³⁶Ar in the s1/2–d3/2 shell model with a Gaussian force, spin 0

³⁶Ar is modelled as four protons and four neutrons outside an inert ²⁸Si core, in the finite basis of the orbits 1s1/2 and 0d3/2 at ε = 0 and 1.3 MeV. They interact only through the force v exp(−r₁₂²/b²), for oscillator orbitals of length b, with v = −36, −24, 0 and 0 MeV in triplet-even, singlet-even, triplet-odd and singlet-odd states. Bound E, the lowest of the 9 levels with spin I = 0.

Bounds are rounded outwards (lower ones down, upper ones up). Gaps come from the printed numbers.

Diagonal elements of the interaction V, in MeV:
s1/2–s1/2, J = 0, 1: −1.95, −2.93
s1/2–d3/2, J = 1, 2: −2.78, −1.67 (T = 0) and 0, −0.74 (T = 1)
d3/2–d3/2, J = 0…3: −1.32, −1.64, −0.42, −2.36
Between J = 0 pairs in s1/2, d3/2, V ≈ [−1.95, −0.52; −0.52, −1.32].

Average over all determinants of protons (s1/2)² (d3/2)², neutrons (s1/2)² (d3/2)². Pair counts times means of the unrounded V, isospin 0 then 1, are 3·(−2.930) + 3·(−1.953) for s1/2–s1/2, 4·(−2.085) + 12·(−0.463) for s1/2–d3/2 and 2.5·(−2.145) + 3.5·(−0.566) for d3/2–d3/2. With Σε = 5.2, this centroid, taken without regard to spin, is −30.69.

H is the sum over 28 pairs of V + (ε₁ + ε₂)/7, whose lowest eigenvalues, with their (J, T), are at least −3.209 (1, 0), −2.863 (1, 0), −2.178 (0, 1) and −1.990 (3, 0). So E ≥ 28·(−3.209) ≥ −89.86. By Yang's bound one pair state holds at most 8·6/(2·12) = 2 pairs, so filling the multiplets gives E ≥ 6·(−3.209) + 6·(−2.863) + 6·(−2.178) + 10·(−1.990) ≥ −69.40.

Minimizing ⟨H⟩ over two-body density matrices that obey necessary conditions gives a lower bound. Coupled to good angular momentum, the matrix has 15 entries, with ⟨I²⟩ = 0. D, Q and G require ⟨O†O⟩ ≥ 0 for O = aa, a†a† and a†a, and T1 and T2 require ⟨O†O + OO†⟩ ≥ 0 for a†a†a† and a†a†a, in blocks labelled by the rank and isospin of O. Where a row's optimum clearly violates a block not yet imposed, one is named.
conditions | blocks, largest size | E ≥ | gap | violated eigenvalue | time
D | 6, 3 | −87.411 | 1710% | G(0, 1): −9.5 | 20 ms
DQ | 12, 3 | −38.199 | 140% | G(0, 1): −0.72 | 20 ms
DG | 14, 4 | −34.165 | 11% | Q(1, 0): −0.028 | 60 ms
DQG | 20, 4 | −33.975 | 4.8% | T2(3/2, 1/2): −0.038 | 30 ms
+T1 | 27, 5 | −33.917 | 3.0% | T2(3/2, 1/2): −0.021 | 30 ms
+T2 | 36, 17 | −33.835 | 0.35% | – | 80 ms
From above, diagonalization (51 states, 10 ms) gives −33.824. So −33.835 ≤ E ≤ −33.824 MeV, with the lower bound from the +T2 row, whose own certificate isn't printed. Gaps to that upper bound are shares of 3.134 MeV, the trial state's gain below the centroid.

In the trial state, the DQG certificate's squares make up its gap of 0.151 MeV (G 66%, Q 34%). Of its 8 G blocks, these matter most. Listed, from unrounded values, are the lowest eigenvalue at the DQ optimum, the MeV lost if the block is dropped, its squares' value in the trial state, and the main transitions in its leading square (where that is well determined).
block | eigenvalue | loss | value | transitions
(0, 1) | −0.72 | 0.47 | <0.001 | 64% d3/2→d3/2, 36% s1/2→s1/2
(1, 0) | −0.32 | 0.33 | 0.01 | –
(3, 0) | 0.81 | 0.17 | 0.09 | 100% d3/2→d3/2

The orbits' occupations (uncertified), and the number of pairs in the fullest J = 0 isotriplet:
optimum | s1/2 | d3/2 | pairs
DQ | 3.31 | 4.69 | 1.97
DQG | 3.84 | 4.16 | 3.05
+T1 | 3.85 | 4.15 | 3.04
+T2 | 3.87 | 4.13 | 2.94
diagonalization | 3.88 | 4.12 | 2.93

The lowest level of each of these spins, with the same H, has these two lower bounds and upper bound:
I | DQG | +T2 | E ≤
0 | −33.98 | −33.84 | −33.82
2 | −33.63 | −33.22 | −32.80
4 | −32.15 | −31.42 | −31.41
Above the I = 0 level, I = 2 lies at 0.60 to 1.04 and I = 4 lies at 2.40 to 2.43 MeV.